Ground-state energy of soft matter in 3 dimensions with the soft-core repulsion 1/(1 + (r/1.1)⁶)

Identical classical particles lie in 3 dimensions at mean density 1, with the pair energy v(r) = 1/(1 + (r/1.1)⁶). They may coincide. Bound e₀, the infimum of the energy per particle e over all periodic configurations, with any cell and any number of particles in it.

Bounds are rounded outwards (lower ones down, upper ones up). Unless stated otherwise, gaps come from the printed bounds, and shares of the gap are rounded so that they add up.

Poisson summation gives, for any smooth and rapidly falling radial h,
e = [ĥ(0) − h(0)]/2 + ½ Σ n (v − h)(r) + ½ Σ m ĥ(k),
where n is the mean number of partners at distance r, m ≥ 0 is the Bragg intensity at |k| > 0 (1 for each reciprocal vector of a lattice), and transforms use exp(−2πik·x). The first term is Cohn and Kumar's bound if h ≤ v and ĥ ≥ 0. Numerically v̂(0) = 8.758, and v̂ dips to −0.18 at k = 0.77, so h = v isn't allowed. The bcc crystal has its first Bragg shell at 1.122, and putting that at the dip would take (1.122/0.77)³ = 3.1 particles per site.

The best trial crystal from a wider scan, and four of its rivals, with each pair on a site costing v(0) = 1. Both v and e use the unrounded r, and e covers all shells, with the tail bounded.
crystal | per site | first three r (n) on other sites | v(r) | e, at most
fcc | 3 | 1.619 (36), 2.289 (18), 2.804 (72) | 0.0896, 0.0122, 0.00363 | 2.9733
body-centred tetragonal (c/a = 1.4) | 3 | 1.616 (24), 1.624 (12), 2.274 (6) | 0.0904, 0.0880, 0.0126 | 2.9733
ideal hcp | 3 | 1.619 (36), 2.289 (18), 2.644 (6) | 0.0896, 0.0122, 0.00516 | 2.9734
fcc | 4 | 1.782 (48), 2.52 (24), 3.086 (96) | 0.0525, 0.00687, 0.00205 | 3.0299
ideal hcp | 4 | 1.782 (48), 2.52 (24), 2.91 (8) | 0.0525, 0.00687, 0.00291 | 3.0300

A certificate of degree 3. With x = 0.3πr² and y = πk²/0.3, the transform takes x, x², x³ times e⁻ˣ to 1.5 − y, 3.75 − 5y + y², 13.125 − 26.25y + 10.5y² − y³ times 0.3^(−3/2) e⁻ʸ. So
h = (0.996 + 0.0471x − 0.00487x² − 0.00248x³) e⁻ˣ has
ĥ = 0.3^(−3/2) (1.0158375 + 0.04235y − 0.03091y² + 0.00248y³) e⁻ʸ.
Interval arithmetic proves h ≤ v and ĥ ≥ 0. It's nearly tight at r = 0 (v = 1.000, h = 0.9960), r = 1.7 (v = 0.06838, h = 0.06812) and k = 1.15 (ĥ = 1.3×10⁻⁵). With ĥ(0) = 6.1822 it gives e₀ ≥ 2.59.

Higher degrees, verified in the same way, with the best of five widths. Gaps are relative to the correlation energy, 1.406, by which the upper bound undercuts the 4.379 of uncorrelated particles. The shells (uncertified) are the first with a weight over 0.001 in the relaxed optimum, the cheapest n, m ≥ 0 that obey Poisson's formula to that degree. No configuration need have them.
degree | x/πr² | r (n) | k (m) | lower bound | gap | seconds (for that width)
3 | 0.3 | 0 (1.82), 1.701 (50.4) | 1.148 (2216) | 2.617 | 25% | 0.04
7 | 0.25 | 0 (2.22), 1.686 (43.1), 2.785 (92) | 0.773 (13.4) | 2.8863 | 6.2% | 0.06
15 | 0.25 | 0 (2.23), 1.687 (43.3), 2.775 (83.7) | 0.773 (13.4), 1.276 (28) | 2.9176 | 4.0% | 0.07
27 | 0.25 | 0 (2.21), 1.685 (43), 2.759 (79.1) | 0.774 (13.4), 1.267 (24.7) | 2.9288 | 3.2% | 0.1
41 | 0.25 | 0 (2.21), 1.685 (43.1), 2.761 (79.9) | 0.774 (13.4), 1.268 (24.9) | 2.9324 | 2.9% | 0.2
So 2.9324 ≤ e₀ ≤ 2.9733.

The gap, from unrounded values, shell by shell in the best trial state:
shell | n or m | share of gap
r = 0 | 2 | under 0.1%
r = 1.619 | 36 | 24.4%
r = 2.289 | 18 | 25.4%
k = 0.757 | 8 | 4.0%
k = 0.874 | 6 | 35.0%
k = 1.235 | 12 | 0.4%
Farther shells supply 10.8%.

The last h also proves e₀ ≥ 3.4324ρ − 0.5 at every density ρ. If no two particles are closer than r₀, h ≤ v is only needed beyond it, and degree 41 gives e ≥ 2.9350 for r₀ = 0.05, e ≥ 2.9429 for r₀ = 0.1 and e ≥ 2.9754 for r₀ = 0.2. So no configuration that keeps all particles 0.2 apart can reach e₀.